Weighted cluster bounds for the Kondo lattice model on the frustrated diamond chain at n = 1

Spin-½ electrons move on an infinite one-dimensional lattice with sites A, B and C in each cell. Each site i also has a localized spin ½, labelled i′. Each cell's bonds, with the far end's cell offset in brackets, are of two types:
  α (sides): A–B, A–C, B–A(1), C–A(1)
  β (short diagonals): B–C
Coordination numbers are 4 for A, and 3 for B and C.

  H = −Σ_bonds t T_ij + Σ_sites J_K S_i·S_i′,

with T_ij = Σ_σ (c†_iσ c_jσ + h.c.), n_i = n_i↑ + n_i↓ and S_i the spin at i. Here t = 1 and J_K = 6. There is n = 1 electron per site, and e is the ground-state energy per site. How well do clusters of 2 to 5 sites, and stars, bound e from below?

Bounds are rounded outwards (lower ones down, upper ones up), and levels are rounded down unless marked “about”. Unless stated otherwise, gaps and percentages come from the printed numbers.

Single bonds. Sharing each site's terms equally among its bonds writes H as a sum of two-site operators h.
  α, 4 per cell (1 = A, 2 = B): h = −T_12 + 1.5 S_1·S_1′ + 2 S_2·S_2′. With N = 0 to 4 electrons the lowest levels are 0, −2.1009, −3.0602, −2.1009 and 0.
  β, 1 per cell (1 = B, 2 = C): h = −T_12 + 2(S_1·S_1′ + S_2·S_2′). The levels are 0, −0.5 − √3 ≥ −2.2321, −0.5 − 0.5√33 ≥ −3.3723, −0.5 − √3 ≥ −2.2321 and 0.
The minima add, so e ≥ [4 × (−3.0602) − 3.3723]/3 ≥ −5.2044.

Stars. Give each site its own terms and half of each of its bonds. Its neighbours then enter through a single orbital 2, with hopping ½√(Σt²).
  A: Σt² = 4 × 1², so h = −T_12 + 6 S_1·S_1′, with lowest levels 0, −2.25 − 0.25√97 ≥ −4.71222, −4.73508, −2.25 − 0.25√97 ≥ −4.71222 and 0 for N = 0 to 4.
  B and C: Σt² = 3 × 1², so h = −√0.75 T_12 + 6 S_1·S_1′, with lowest levels 0, −2.25 − 0.25√93 ≥ −4.66092, −4.67404, −2.25 − 0.25√93 ≥ −4.66092 and 0 for N = 0 to 4.
So e ≥ [−4.73508 + 2 × (−4.67404)]/3 ≥ −4.69439.

Upper bounds come from trial states. Uncorrelated sites, filled at random so as to minimize just the on-site terms, have energy −4.5. A Fermi sea among frozen local spins in a doubled cell (hardly any net spin, densities that differ by up to 0.07 on equivalent sites) gives e ≤ −2.14009. Matrix-product states of bond dimension 16, 40 and 100 give e ≤ −4.68488, −4.68598 and −4.68599. A gap is the distance from a lower bound to −4.68599, relative to the energy −4.5 + 4.68599 = 0.18599 gained over the uncorrelated sites.

Anderson's clusters. Averaging a ground state over the lattice's symmetries keeps its energy and gives equivalent terms equal means. The equivalent sites are B ~ C. So if a cluster operator h has the same total coefficient, for each type of term, as one cell of H − μ Σ n_i, then 3e − 3μ = ⟨h⟩, which is at least the lowest level λ of h over all sectors of particle number and Sᶻ. Each bound has its own best μ, and a cluster's means refer to a mixture of the lowest states of h with the right density. The table gives the lower bound on e when each total is shared equally, and when the shares are optimized. Sites are named by position, so B1 is site B of cell 1.
row | sites | shape | bonds | largest sector | equal weights | optimized | gap | seconds
(a) | A0 B0 C0 | triangle | 2α 1β | 56 | −4.84588 | −4.84588 | 86% | <0.1
(b) | A0 B0 C0 A1 | two triangles | 4α 1β | 346 | −4.73693 | −4.73693 | 27% | <0.1
(c) | B0 C0 A1 B1 C1 | two triangles | 4α 2β | 2252 | −4.73847 | −4.73847 | 28% | 0.3
(d) | A0 B0 C0 A1 B1 | two triangles, one dangling site | 5α 1β | 2252 | −4.76149 | −4.70893 | 12% | 1
With equal weights (c) and (d) each lose to some smaller cluster. No row reaches the star bound.

Number the sites as listed, from 1. Row (d) has bonds α 12 13 24 34 45, β 23. In its certificate, at μ = −0.14, h is the sum over rows of the coefficient times the average of the operators.
operators | equal share | mean at equal shares (uncertified) | optimized coefficient, rounded
T_ij on α bonds, total −4:
  T_12, T_13 | 2/5 | 0.31 | −1.15
  T_24, T_34 | 2/5 | 0.30 | −2.29
  T_45 | 1/5 | 0.32 | −0.56
S_i·S_i′ on A, total 6:
  S_1·S_1′ | 1/2 | −0.71 | 0.01
  S_4·S_4′ | 1/2 | −0.70 | 5.99
S_i·S_i′ on B and C, total 12:
  S_2·S_2′, S_3·S_3′ | 2/3 | −0.69 | 12
  S_5·S_5′ | 1/3 | −0.73 | 0
n_i on A, total 0.14:
  n_1 | 1/2 | 1.00 | 0
  n_4 | 1/2 | 1.00 | 0.14
n_i on B and C, total 0.28:
  n_2, n_3 | 2/3 | 1.00 | 0.28
  n_5 | 1/3 | 1.00 | 0
The terms that leave no choice add −T_23.
With 0, 1, 2, … electrons the lowest levels are about 0.00, −5.86, −9.90, −13.701, −13.707, −13.707, −13.702, −13.683, −9.93, −4.94, 0.84. The proved minimum gives e ≥ [−13.70690 − 0.14 × 3]/3 ≥ −4.70897. A separate certificate, not shown, has less rounded coefficients, and its own minimum over all particle numbers gives −4.70893. Equal weights let ⟨S_2·S_2′⟩ exceed ⟨S_5·S_5′⟩ by 0.04, and the optimum brings both to about −0.72.

Reweighting (d) gains 0.05256, or 70% of its gap at equal weights. By the unrounded bounds of separate runs, reweighting only S_i·S_i′ gives 59% of that gain, only T_ij gives under 1% and only n_i gives under 1%. Reweighting all but S_i·S_i′ gives under 1%, all but T_ij gives 59% and all but n_i gives over 99%.

The gap 0.02294 of (d) splits among the terms of H by the difference of their uncertified means:
term | coefficient per site | mean in the bound | in the best trial state | part of the gap
T_ij on α bonds | −4/3 | 0.2601 | 0.2233 | 0.049
T_ij on β bonds | −1/3 | 0.2250 | 0.2251 | −0.00003
S_i·S_i′ on A | 2 | −0.7126 | −0.7128 | −0.0004
S_i·S_i′ on B and C | 4 | −0.7155 | −0.7219 | −0.026

Result: −4.69439 ≤ e ≤ −4.68599, a gap of 4.5%. The lower bound comes from the stars, as worked above.